The dipole moment μ_z of chlorocarbene from density matrices under an energy cap

Chlorocarbene, HCCl, lies in the yz plane, with z pointing from C to Cl and H on the +y side. It has C–H = 1.12 Å, C–Cl = 1.71 Å and ∠HCCl = 102°. Ĥ is the Coulomb Hamiltonian of 10 electrons (14 more are frozen) in 8 orbitals: 7a′² 8a′² 9a′² 2a″² 10a′² of Hartree–Fock (RHF) in cc-pVDZ, and the 3 virtual combinations closest to the STO-3G space. Its rounded integrals define a finite-basis problem, not the continuum one. Energies are in mEh, with totals counted from E(RHF) = −497.827 Eh. The Fock levels are 7a′ −846 (46% on C), 8a′ −602 (48% on Cl), 9a′ −515 (70% on Cl), 2a″ −508 (91% on Cl), 10a′ −386 (60% on C), 3a″ 135 (91% on C), 11a′ 370 (61% on C) and 12a′ 564 (53% on H). Percentages are uncertified weights of orbitals on atoms and, below, of vectors in excitations i → a of the RHF determinant (only the largest are listed).

ψ is the lowest of 616 ¹A′ states (in Cs), and A is the dipole moment μ_z, Σqz over all charges q, about the centre of nuclear charge (in D). Operators are projected on these states. Enclose ⟨A⟩ in ψ by semidefinite programs over the 616 elements of the one- and two-electron density matrices, given the electron number N, the spin S and an upper bound U on the energy. Bounds are rounded outwards. Widths are taken from the printed bounds; other table entries, intermediate steps and diagnostics use unrounded values.

The one-electron matrix of A has the rounded eigenvalues −3.6, −2.5, −2.27, 2.93, 5.65, 5.75, 6.93, 7.89, and the frozen electrons add −13.66. Filling the unrounded ones from either end with 5 pairs gives A₋ = −13.3 ≤ A ≤ A₊ = 44.7. Shell by shell, RHF gives −13.658 (frozen electrons) + 2×2.994 (7a′) + 2×1.596 (8a′) + 2×0.430 (9a′) − 2×1.584 (2a″) + 2×3.443 (10a′) ≈ 0.10. Every state has ⟨O†O⟩ ≥ 0 for O ~ aa (D), a†a† (Q) and a†a (G), and ⟨O†O + OO†⟩ ≥ 0 for aaa (T1). For O ~ a†a that keep its spin and spatial symmetry, the eigenstate ψ also obeys 16 Brillouin equations ⟨[Ĥ, O]⟩ = 0 (B) and, being the lowest, stability, ⟨[O†, [Ĥ, O]]⟩ ≥ 0 (St). So ⟨A⟩ lies between the extremes of A over all density matrices that pass these tests and have ⟨Ĥ⟩ ≤ U; no gap is needed. With U = −57.74, from full CI, verified dual solutions give these intervals, whose widths are in units of 0.424, the distance from RHF's 0.102 to the uncertified true 0.526:
conditions | largest block | seconds | energy ≥ | ⟨A⟩ | width
D and occupations ≤ 2 | 24 | 0.46 | −4608 | [−13.3, 29.8] | 100
DQ | 24 | 0.63 | −237 | [−3.0, 10.6] | 32
DQG | 40 | 1.9 | −65.8 | [−0.7, 1.9] | 6.1
DQG + B | 40 | 1.8 | −65.8 | [0.1, 1.2] | 2.6
DQG + T1 | 94 | 8.4 | −60.7 | [−0.3, 1.4] | 4.0
DQG + T1 + B | 94 | 7.5 | −60.7 | [0.26, 0.88] | 1.5

B removes 58% of the DQG width. It cannot raise the energy bound, since the relaxed set is closed under orbital rotations. T1 takes the distance from that bound to U from 8.06 to 2.96, for which a square-root law predicts a width of 2.6×√(2.96/8.06) ≈ 1.6; it is 1.7. Keeping occupations between 0 and 2, DQG + B gives [−0.1, 1.3] without D, [−0.2, 2.0] without Q and [−0.7, 9.2] without G.

On states of this N and S, with the squares O†O sorted by O's spin, the DQG certificates read, with rounded multipliers, A + 0.7 ⪰ 0.0791(U − Ĥ) + squares, whose mean in ψ includes 64% from singlet G, 17% from triplet G and 8.4% from singlet Q; and 1.9 − A ⪰ 0.0824(U − Ĥ) + squares, whose mean in ψ includes 71% from singlet G, 12% from triplet G and 8.2% from singlet Q. DQG's extreme one-electron density matrices (uncertified) differ most in:
element | of A | at the minimum | in ψ | at the maximum
2a″–3a″ | 2.25 | −0.008 | 0.080 | 0.194
9a′–11a′ | 2.25 | −0.076 | −0.014 | 0.035
10a′–11a′ | 1.44 | −0.080 | −0.027 | 0.021
8a′–11a′ | 2.3 | −0.042 | 0.007 | 0.039
The minimum has |⟨[Ĥ, O]⟩| = 110 for the rotation of 9a′ into 11a′, and a violated doublet T1 condition, led by a(8a′) a(8a′) a(11a′). The maximum has |⟨[Ĥ, O]⟩| = 130 for the rotation of 2a″ into 3a″, and a violated doublet T1 condition, led by a(8a′) a(8a′) a(11a′).

Looser caps give these intervals, beside the extremes over genuine states under the same cap:
cap U | all ¹A′ states (uncertified) | DQG | DQG + B | DQG + B + St
none | – | [−13.3, 44.7] | [−9.4, 44.5] | [−4.7, 21.1]
0 (RHF) | [−2.8, 4.1] | [−3.1, 4.5] | [−0.8, 2.5] | [−0.8, 2.5]
−54.5 (CISD) | [−0.3, 1.4] | [−1.0, 2.2] | [0.0, 1.3] | [0.0, 1.3]
−57.74 (full CI) | [0.483, 0.569] | [−0.7, 1.9] | [0.1, 1.2] | [0.1, 1.2]

Under the RHF and CISD caps, DQG + B gives a narrower interval than perfect knowledge of which density matrices belong to states would. With no cap, B and St leave 44% of DQG's interval, and B alone 93%. The RHF value, 0.102, is first excluded by DQG + T1 + B, and that proves that correlation in this space raises ⟨A⟩ by 0.15 to 0.78 D. ⟨A⟩ is positive, as DQG + B is the first to prove.